Lower bounds from spin-reflection positivity for a ring of 9 sites with bonds to first and second neighbours in the attractive Hubbard model

The nine sites have one orbital each, and the 18 bonds are 1–2–…–9, 1–3, 1–8, 1–9, 2–4, 2–9, 3–5, 4–6, 5–7, 6–8 and 7–9. The Hamiltonian is H = −t Σ hᵢⱼ + U Σ nᵢ↑nᵢ↓, where hᵢⱼ = Σσ (c†ᵢσ cⱼσ + h.c.) hops along a bond. Here t = 1 and U = −4, so energies are in units of t.

E(N) is the lowest energy of this finite lattice model with N electrons. We certify E(10) and its even neighbours.

Bounds are rounded outwards (lower ones down, upper ones up), unless marked ≈. Differences and percentages come from the printed numbers, and errors marked < are rounded up.

Every multiplet of 10 electrons has a state with five of each spin. Its amplitudes form a 126×126 matrix W, indexed by the up and down occupations a and b. H acts as L(W) = TW + WT + D∘W, where T is the one-body operator for five spinless fermions, ∘ multiplies entries and D(a, b) = −4a·b. So D is minus a Gram matrix.

Replacing a Hermitian W by |W| can't raise that term and changes no other, so some lowest state has W₀ ⪰ 0 (Lieb). If W ≻ 0 and L(W) ⪰ eW, then E(10) tr(W₀W) = tr(W₀L(W)) ≥ e tr(W₀W). This matrix form of Barta's bound needs only 126×126 factorizations for 15,876 amplitudes. The one-electron levels are −4, −1.879 (twice), 0.347 (twice), 1.532 (twice) and 2 (twice). W = 1 has L(W) = 2T − 20, so the lowest five give e ≈ 2×(−7.064) − 20 = −34.128. The best determinant found gives −25.91152 and a converged Lanczos vector −27.52657. Errors below are measured from the latter, as shares of the correlation energy between the two, 1.61505.

The matrix exp(−βT) is a number-projected BCS state, and multiplying its entries by exp(−gD), a Gutzwiller factor, keeps it positive. With tr W² = 1 and δ = 10⁻⁷ added to the diagonal, the largest e and the Rayleigh quotient bracket E(10) (a dash is below −100):

β | g = 0 | g = 0.05 | g = 0.1 | g = 0.2 | g = 0.3
0.3 | [−29.1, −26.53] | [−29.7, −26.0] | [−30.2, −25.4] | [−31.2, −24.1] | [−32.0, −22.9]
0.5 | [−62, −26.99] | [−28.34, −27.05] | [−29.0, −26.77] | [−30.1, −25.5] | [−31.0, −24.2]
0.7 | [–, −26.81] | [−39, −27.22] | [−28.19, −27.22] | [−29.3, −26.3] | [−30.4, −24.9]
1.5 | [–, −25.9] | [−61, −26.86] | [−36.2, −27.32] | [−29.9, −27.14] | [−29.4, −25.9]
3 | [–, −25.3] | [−75, −26.3] | [−46, −26.95] | [−36.0, −27.09] | [−34.5, −26.1]
10 | [–, −25.2] | [–, −26.2] | [–, −26.85] | [–, −27.03] | [−71, −26.1]

The best lower bound here, at β = 0.7 and g = 0.1, errs by 41%, and the best upper bound, at β = 1.5 and g = 0.1, by 13%. The latter state's own lower bound is worse than that of W = 1. Lanczos vectors grown from W = 1 needn't be positive, so δ is tuned for their lower bounds.

steps | least eigenvalue of W | δ | E(10) ≥ | error | E(10) ≤ | error
4 | −0.01 | 0.03 | −29.06 | 95% | −26.840 | 43%
8 | −0.001 | 0.03 | −28.39 | 53% | −27.460 | 4.1%
12 | 0.001 | 0.003 | −27.78 | 16% | −27.5244 | 0.13%
16 | 0.001 | 3×10⁻⁴ | −27.569 | 2.6% | −27.52651 | 0.0037%
24 | 0.001 | 10⁻⁵ | −27.5279 | 0.082% | −27.52657 | <0.0007%

After 52 Lanczos steps, W's eigenvalues begin 0.749, 0.292, 0.292, 0.210 and 0.210. With δ = 10⁻⁷ it proves −27.52658 ≤ E(10) ≤ −27.52657, in 0.03 s. Other sectors go the same way.

N | size of W | free electrons | E(N) ≥ | E(N) ≤ | E(N) − E(N − 2)
4 | 36 | −11.758 | −15.0145 | −15.0144 | –
6 | 84 | −15.516 | −20.8911 | −20.8910 | [−5.8767, −5.8765]
8 | 126 | −14.822 | −24.3283 | −24.3282 | [−3.4373, −3.4371]
10 | 126 | −14.128 | −27.5266 | −27.5265 | [−3.1984, −3.1982]
12 | 84 | −11.064 | −29.9018 | −29.9017 | [−2.3753, −2.3751]
14 | 36 | −8.000 | −32.0866 | −32.0865 | [−2.1849, −2.1847]

So at N = 10 the next pair costs 0.8229 to 0.8233 more than the last, against 2.370 for free electrons.